Choosing N-representability conditions beyond P, Q and G: 8 electrons in 7 orbitals of Co(CO)₃⁺ with its Co–C6 bond stretched to 2.80 Å

Co(CO)₃⁺, trigonal planar at the metal, with its Co–C6 bond stretched from 1.79 to 2.80 Å. It lies in the yz plane. Bond lengths in Å: C6–O7 1.15. We keep 8 electrons in 7 localized ROHF/6-31G orbitals of the triplet, and freeze the other 60. Filled in the mean field: 1 = πy(C6–O7), 2 = πx(C6–O7), 3 = d(Co). Half filled: 4 = dyz(Co), 5 = d′(Co). Empty: 6 = πx*(C6–O7), 7 = πy*(C6–O7).

H = Σ h_pq E_pq + ½ Σ (pq|rs)(E_pq E_rs − δ_qr E_ps), where E_pq = a_p†a_q + b_p†b_q, and a and b annihilate up and down electrons. Our bounds are for this finite model, defined by these rounded integrals, with h_pq = h_qp, (pq|rs) = (qp|rs) = (rs|pq) and all others zero. All energies are in millihartree.
h11 = −3135, h22 = −3135, h33 = −3588, h44 = −3665, h55 = −3641, h66 = −2562, h77 = −2563, h14 = −5, h17 = 219, h26 = 219, h35 = 50, h47 = −34
(11|11) = 629, (11|22) = 576, (11|33) = 142, (11|44) = 147, (11|55) = 144, (11|66) = 490, (11|77) = 525, (22|22) = 629, (22|33) = 142, (22|44) = 147, (22|55) = 144, (22|66) = 525, (22|77) = 490, (33|33) = 798, (33|44) = 794, (33|55) = 781, (33|66) = 170, (33|77) = 171, (44|44) = 864, (44|55) = 814, (44|66) = 176, (44|77) = 177, (55|55) = 922, (55|66) = 173, (55|77) = 173, (66|66) = 568, (66|77) = 521, (77|77) = 568
(12|12) = 26, (16|16) = 14, (17|17) = 151, (26|26) = 151, (27|27) = 14, (34|34) = 18, (35|35) = 36, (45|45) = 38, (47|47) = 1, (67|67) = 24
(11|14) = 6, (11|17) = −118, (11|26) = −101, (11|35) = −2, (11|47) = −8, (22|14) = 5, (22|17) = −101, (22|26) = −118, (22|35) = −2, (22|47) = −7, (33|14) = −3, (33|17) = 22, (33|26) = 22, (33|35) = −14, (33|47) = 21, (44|14) = −3, (44|17) = 24, (44|26) = 24, (44|35) = −16, (44|47) = 23, (55|14) = −3, (55|17) = 23, (55|26) = 23, (55|35) = −14, (55|47) = 21, (66|14) = 2, (66|17) = 12, (66|26) = 20, (66|35) = −3, (66|47) = −6, (77|14) = 3, (77|17) = 20, (77|26) = 12, (77|35) = −3, (77|47) = −7
(12|16) = −9, (12|27) = −9, (12|67) = 17, (14|17) = −4, (14|26) = −3, (16|27) = 14, (16|67) = 4, (17|26) = 123, (17|35) = −1, (17|47) = 1, (26|35) = −1, (26|47) = 1, (27|67) = 4, (34|37) = 1, (34|45) = 1, (45|57) = 1

How cheaply can we bound the energy E of the lowest triplet to within 0.3? The variational 2-RDM (two-electron reduced density matrix) lower bound, or bootstrap, is a semidefinite program. Its unknowns are the one- and two-body moments (expectation values), and it minimizes ⟨H⟩ under conditions that the true state meets. The moments that it finds, the minimizer, need not be those of any state. They can be taken real, and averaged over spin rotations and the changes of orbitals' signs that leave H unchanged. For an open shell, averaging over rotations makes the program smaller but the bound weaker. We start with the sum rules ⟨N⟩ = 8, ⟨E_pq N⟩ = 8⟨E_pq⟩ and ⟨S²⟩ = 2, and with ⟨O†O⟩ ≥ 0 for every O that removes two electrons (the P condition), adds two (Q) or moves one (G). At each step we try further conditions, going on to larger ones, up to a limit, if none gains much. We shortlist them by their results, and from that list keep the cheapest that meets the target, or else the cheapest that gains at least nine tenths as much as the best.

For orbital 1, say, n1 = E11, m1 = 2 − n1, q1 = n1 − 1, S1 is its spin, and z1, s1 and d1 project on zero, single and double occupation. A configuration lists the number of electrons in each orbital. The upper bound comes from a truncated configuration-interaction (CI) trial state, here CI in the configurations 2221100, 1121111, 2021120, 0221102, 2121110, 1221101, 1021121, 0121112, 2211200, 0021122, 0221120 and 2021102, at −16618.789. Its main configurations, with their weights rounded down, are 2221100 93.8%, 1121111 2.5%, 2021120 1.5%, 0221102 1.4%, 2121110 0.18%, 1221101 0.17%. We build several such states with the help of full CI, which is affordable here, and pick one with a small error. Full CI also guides the search, by showing how much is left to gain. Numbers are computed in floating point unless they are called proved. Proved bounds are rounded outwards. Unproved energies and gains can be off by 1 in their last digit, as we round them so that they add up. Working uses the printed numbers, an expectation value given without working uses the unrounded moments, and a 0 may be a small number rounded.

Step 1. P, Q and G give −16621.625, which leaves a gap of 2.836. We show a few of the moments, rounded, in units of 10⁻⁴. We mostly pick ones that differ a lot from the trial state's, or that a test below depends on.
moment | meaning | trial state | minimizer
z1 | πy(C6–O7) empty | 164 | 187
m3q4 | holes in d(Co) times excess electrons in dyz(Co) | 0 | 64
m3q5 | holes in d(Co) times excess electrons in d′(Co) | 1 | 24
S1·S2 | spin correlation of πy(C6–O7) and πx(C6–O7) | −54 | −82
S4·S7 | spin correlation of dyz(Co) and πy*(C6–O7) | 0 | −452
S5·S7 | spin correlation of d′(Co) and πy*(C6–O7) | 0 | −330
E71E62 | electrons from πy(C6–O7) to πy*(C6–O7) and from πx(C6–O7) to πx*(C6–O7) | −3009 | −3182
Against the trial state, the minimizer changes the terms of H that move no electrons by +6.75. Among the others, it saves most on moving two electrons from πy(C6–O7) and πx(C6–O7) to πx*(C6–O7) and πy*(C6–O7) (−4.60), then a pair from πy(C6–O7) to πy*(C6–O7) (−2.75), then a pair from πx(C6–O7) to πx*(C6–O7) (−2.64).

Erdahl's T1 condition is ⟨O†O + OO†⟩ ≥ 0 for any sum O of products of three annihilators. The three-body terms cancel. T2 is like T1, but for products of a creator followed by two annihilators. The negative eigenvalues of the whole T1 matrix, over spin orbitals, add up to −3174 in those units, with most weight on products of the orbitals 147 (18%), 157 (10%), 256 (10%) and 246 (10%). Those of T2 add up to −9215, led by 7†47 (8%), 4†17 (6%), 7†57 (5%) and 5†17 (4%).

To find the numbered tests, we scan thousands of simple inequalities at the minimizer, and pick a few that it breaks, favouring short ones with a large estimated gain.

(1) X = m3 − q4 − q5, or 4 less the electrons in d(Co), dyz(Co) and d′(Co), takes integer values, so X² ≥ X.
⟨X⟩ = ⟨m3 − q4 − q5⟩ = 93 − (−8) − 1 = 100
⟨X²⟩ = ⟨2 + m3 + 2 z3 − s4 − s5 − 2 m3q4 − 2 m3q5 + 2 q4q5⟩ = 20000 + 93 + 2(2) − 9950 − 9991 − 2(64) − 2(24) + 2(13) = 6
⟨½X(X − 1)⟩ = ½(6) − ½(100) = −47, which is impossible. The trial state gives 0.

(2) The spin of πy*(C6–O7) can't pair fully with πy(C6–O7), dyz(Co) and d′(Co) at once. They have spin j ≤ 3/2, and its product with a spin ½ is at least −(j + 1)/2. So S7·(S1 + S4 + S5) ≥ −(5/4) s7.
⟨(5/4) s7 + S1·S7 + S4·S7 + S5·S7⟩ = (5/4)(334) + (−203) + (−452) + (−330) = −567.5, which is impossible. The trial state gives 153. Mixing in 567.5/720.5 ≈ 79% of the trial state would repair it, so alone it can close at most that much of the gap.

(3) W = 2 S1·S7 + S1·S2 vanishes unless πy(C6–O7) has an unpaired electron. If only orbital 7 has one too, W ≥ −3/2, and if only 2 has, W ≥ −¾. If both have, W is ¾ in the quartet and −¾ ± ½√3 in the doublets. So, rounding down, W ≥ −(13/8) s1.
⟨(13/8) s1 + 2 S1·S7 + S1·S2⟩ = (13/8)(288) + 2(−203) + (−82) = −20, which is impossible. The trial state gives 6.3.

Braces limit O to some orbitals. Three sets in braces give the orbitals for each of O's three factors. Doublet or quartet limits O to that spin. We can ask that a few orbitals have a positive reduced density matrix, with only the electron numbers and spins that the other orbitals can complete. Its higher moments are new unknowns, shared with any other condition on those orbitals.
A condition's cost is its number of Lagrange multipliers: one for an equation or inequality, and r(r + 1)/2 for each spin block with r rows, which makes 3724 for P, Q and G. Its least eigenvalue is that of its matrix at the current minimizer, in the moments' units, with a row for each distinct product of operators. Its gain is the rise in the bound when we add it and solve again. A density matrix has a row for each allowed state. Higher moments are chosen to make the least eigenvalue as large as possible, even where kept conditions share them.
To search for good orbitals for a type of condition, we estimate the gains of many choices, solve with up to three of the most promising, and list the best. Other candidates may just take the orbitals of a numbered test. In all we solve with 14 conditions, and list 9.
condition | cost | least eigenvalue | gain
(2) alone | 1 | – | 0.012
(1) for every choice of orbitals | 35 | – | 0.180
density matrix of {1,2,7} | 104 | −0.63 | 0.179
density matrix of {1,2,6} | 104 | −0.63 | 0.185
(3) for every choice of orbitals | 210 | – | 0.132
T1 on {1,2,6,7} | 220 | −19 | 0.455
doublet T1 on {6,7}{1,2,7}{4,6,7} | 231 | −157 | 0.446
T2 on {1,2}†{1,6,7}{1,2,6,7} | 543 | −15 | 0.452
quartet T1 | 630 | −94 | 0.114
We keep T1 on {1,2,6,7}, and the gap falls to 2.381.

Step 2.
moment | meaning | trial state | minimizer
d7 | πy*(C6–O7) doubly occupied | 164 | 182
S4·S7 | spin correlation of dyz(Co) and πy*(C6–O7) | 0 | −490
S5·S7 | spin correlation of d′(Co) and πy*(C6–O7) | 0 | −405
E71² | a pair from πy(C6–O7) to πy*(C6–O7) | −2385 | −2520
E71E62 | electrons from πy(C6–O7) to πy*(C6–O7) and from πx(C6–O7) to πx*(C6–O7) | −3009 | −3205

The negative eigenvalues of T1 add up to −2804, led by 147 (24%), 157 (18%), 246 (14%) and 256 (13%). Those of T2 add up to −8100, led by 7†47 (11%), 7†57 (8%), 4†17 (8%) and 5†17 (6%).

(4) Let T = S1 + S7, the spin of πy(C6–O7) and πy*(C6–O7), and R = S − T. They must couple to spin 1, so T·S = ½(S² + T² − R²) is 0 if T² = 0, and otherwise has these ranges: T² = ¾, −½ to 1; T² = 2, −1 to 2. So 2 T² + 3 T·S ≥ 0.
⟨T²⟩ = ⟨¾ s1 + ¾ s7 + 2 S1·S7⟩ = ¾(300) + ¾(302) + 2(−210) = 31.5
⟨T·R⟩ = ⟨S1·S2 + S1·S3 + S1·S4 + S1·S5 + S1·S6 + S2·S7 + S3·S7 + S4·S7 + S5·S7 + S6·S7⟩ = −63 + 2 + 164 + 138 + 47 + 47 + (−3) + (−490) + (−405) + (−61) = −624
With T·S = T² + T·R, ⟨2 T² + 3 T·S⟩ = ⟨5 T² + 3 T·R⟩ = 5(31.5) + 3(−624) = −1714.5, which is impossible. The trial state gives 51.

(5) An odd number of electrons in dyz(Co) leaves a net spin. With Y = q4 and T = S4 + 2 S7, Y + 2Tz is odd, so its square is at least 1, and averaging over rotations gives 3Y² + 4T² ≥ 3.
⟨Y²⟩ = ⟨1 − s4⟩ = 10000 − 9989 = 11
⟨T²⟩ = ⟨¾ s4 + 3 s7 + 4 S4·S7⟩ = ¾(9989) + 3(302) + 4(−490) ≈ 6438
⟨3Y² + 4T² − 3⟩ = 3(11) + 4(6438) − 30000 = −4215, which is impossible. The trial state gives 3375.

T2′ extends T2 by letting each of its two squares add its own single annihilators, on any of the same orbitals, to O.
We solve with 23 conditions, and list 12. From a long list like this one we also drop some at random, but never the best of all.
condition | cost | least eigenvalue | gain
(4) alone | 1 | – | 0.013
density matrix of {4,7} | 15 | −44 | 0.037
(4) for every choice of orbitals | 21 | – | 0.031
(5) for every choice of orbitals | 42 | – | 0.038
density matrix of {1,4,7} | 104 | −14 | 0.077
doublet T1 on {1,2}{4,5}{6,7} | 136 | −199 | 0.078
T2′ on {4}†{1,2}{6,7} | 181 | −197 | 0.073
quartet T1 on {1,2,4,5,6,7} | 210 | −102 | 0.060
density matrices of {1,4,7}, {2,4,6}, {4,5,7} and {4,6,7} | 416 | −19 | 0.081
T2 on {1,2}†{1,6,7}{1,2,6,7} | 543 | −0.84 | 0.027
T1 on {1,2,4,6,7} | 875 | −199 | 0.103
density matrix of {1,2,6,7} | 878 | −0.46 | 1.816
The last addition has cut the gain of T2 on {1,2}†{1,6,7}{1,2,6,7} from 0.452 to 0.027. We keep the density matrix of {1,2,6,7}, and the gap falls to 0.565.

Step 3.
moment | meaning | trial state | minimizer
z2 | πx(C6–O7) empty | 165 | 168
S1·S4 | spin correlation of πy(C6–O7) and dyz(Co) | 0 | −173
S2·S4 | spin correlation of πx(C6–O7) and dyz(Co) | 0 | 147
S5·S7 | spin correlation of d′(Co) and πy*(C6–O7) | 0 | −179
E71E62 | electrons from πy(C6–O7) to πy*(C6–O7) and from πx(C6–O7) to πx*(C6–O7) | −3009 | −3029

The negative eigenvalues of T1 add up to −1807, led by 147 (22%), 246 (21%), 256 (12%) and 157 (9%).

(6) The spin of dyz(Co) can couple to πx(C6–O7) only while that holds one electron, and S2·S4 is −¾ in a singlet and ¼ in a triplet. So S2·S4 ≤ ¼ s2.
⟨¼ s2 − S2·S4⟩ = ¼(284) − 147 = −76, which is impossible. The trial state gives 70.

We solve with 11 conditions, and list 6.
condition | cost | least eigenvalue | gain
density matrix of {2,4} | 15 | −38 | 0.006
T1 on {7}{1,4}{2,4,6} | 81 | −100 | 0.099
density matrix of {1,4,7} | 104 | −6.6 | 0.131
doublet T1 on {2,6}{2,6}{1,4,6,7} | 105 | −188 | 0.131
quartet T1 | 630 | −100 | 0.130
T1 on {1,2,4,6,7} | 875 | −188 | 0.205
The last addition has raised the gain of the density matrix of {1,4,7} from 0.077 to 0.131. We keep T1 on {1,2,4,6,7}, and the gap falls to 0.360.

Step 4. The unit is now 10⁻⁵.
moment | meaning | trial state | minimizer
z3 | d(Co) empty | 0 | 15
m3q5 | holes in d(Co) times excess electrons in d′(Co) | 14 | 82
S2·S5 | spin correlation of πx(C6–O7) and d′(Co) | 0 | 529
S5·S7 | spin correlation of d′(Co) and πy*(C6–O7) | 1 | −1438
E71E62 | electrons from πy(C6–O7) to πy*(C6–O7) and from πx(C6–O7) to πx*(C6–O7) | −30092 | −30239
Against the trial state, the minimizer changes the terms of H that move no electrons by +0.60. Among the others, it saves most on moving two electrons from πy(C6–O7) and πx(C6–O7) to πx*(C6–O7) and πy*(C6–O7) (−0.35), then an electron from dyz(Co) to πy*(C6–O7) (−0.17), then two electrons from πy(C6–O7) and πx(C6–O7) to dyz(Co) and πx*(C6–O7) (−0.15).

The negative eigenvalues of T1 add up to −3546, led by 256 (35%), 157 (29%), 257 (11%) and 156 (9%). Those of T2 add up to −12902, led by 5†26 (10%), 7†57 (9%), 5†17 (8%) and 2†25 (5%).

(7) X = m3 − q5, or 3 less the electrons in d(Co) and d′(Co), takes integer values, so X² ≥ X.
⟨X⟩ = ⟨m3 − q5⟩ = 61
⟨X²⟩ = ⟨1 + m3 + 2 z3 − s5 − 2 m3q5⟩ = 46
⟨½X(X − 1)⟩ = ½(46) − ½(61) = −7.5, which is impossible. The trial state gives 0.

We solve with 26 conditions, and list 12.
condition | cost | least eigenvalue | gain
(7) alone | 1 | – | 0.001
(7) for every choice of orbitals | 21 | – | 0.001
density matrix of {4,5,7} | 104 | −28 | 0.002
doublet T1 on {2,6}{2,6}{1,4,6,7} | 105 | 0.11 | 0.000
T1 on {2,3,5,6} | 220 | −626 | 0.007
T1 on {3,5}{3,5}{1,2,4,5,6,7} | 268 | −44 | 0.013
density matrices of all pairs | 315 | −1.8 | 0.003
T2 on {1,2,4,6}†{6,7}{1,2,6,7} | 1386 | −48 | 0.013
T1 on {4,5}{3,4,5,6}{1,2,3,5,7} | 1516 | −623 | 0.016
T1 on {1,3,4,5,6,7} | 2695 | −252 | 0.011
quartet T2 on {1,2,5,6,7}†{1,3,4,6,7}{2,3,4,6,7} | 2850 | −260 | 0.008
T2 on {1,2,4,5,6,7}†{1,2,7}{1,6,7} | 4236 | −625 | 0.063
We keep T2 on {1,2,4,5,6,7}†{1,2,7}{1,6,7}, and the gap falls to 0.297.

These four additions cost 6209, and meet the target. Leaving out each addition in turn would lose 0.000, 1.547, 0.010 and 0.063. So T1 on {1,2,6,7}, the costliest that the target can spare, could now be dropped, which would save 220 and leave a gap of 0.297. For comparison, P, Q and G would leave 2.254 with all of T1 at a cost of 6958, or 0.673 with all of T2′ at a cost of 74781.

For the member of the multiplet with Sz = S, which S₊ annihilates, instead of the average over rotations, P, Q and G alone would cost 10675 and leave an energy gap of 2.539.

For the conditions that we kept, the Lagrange multipliers write H as a constant plus terms with nonnegative expectation values (a sum-of-squares certificate, too long to print). Rounding them and the trial state, checking in exact arithmetic and rounding the result outwards proves −16619.086 ≤ E ≤ −16618.788.
Evaluating the certificate in the trial state shows where the remaining gap is, rounded so as to add up: 0.005 in P, 0.032 in Q, 0.198 in G, 0.012 in the density matrix of {1,2,6,7}, 0.007 in T1 on {1,2,4,6,7} and 0.043 in T2 on {1,2,4,5,6,7}†{1,2,7}{1,6,7}. The other condition has under 0.001. Full CI gives −16618.890, so 0.101 of the gap is the trial state's own error.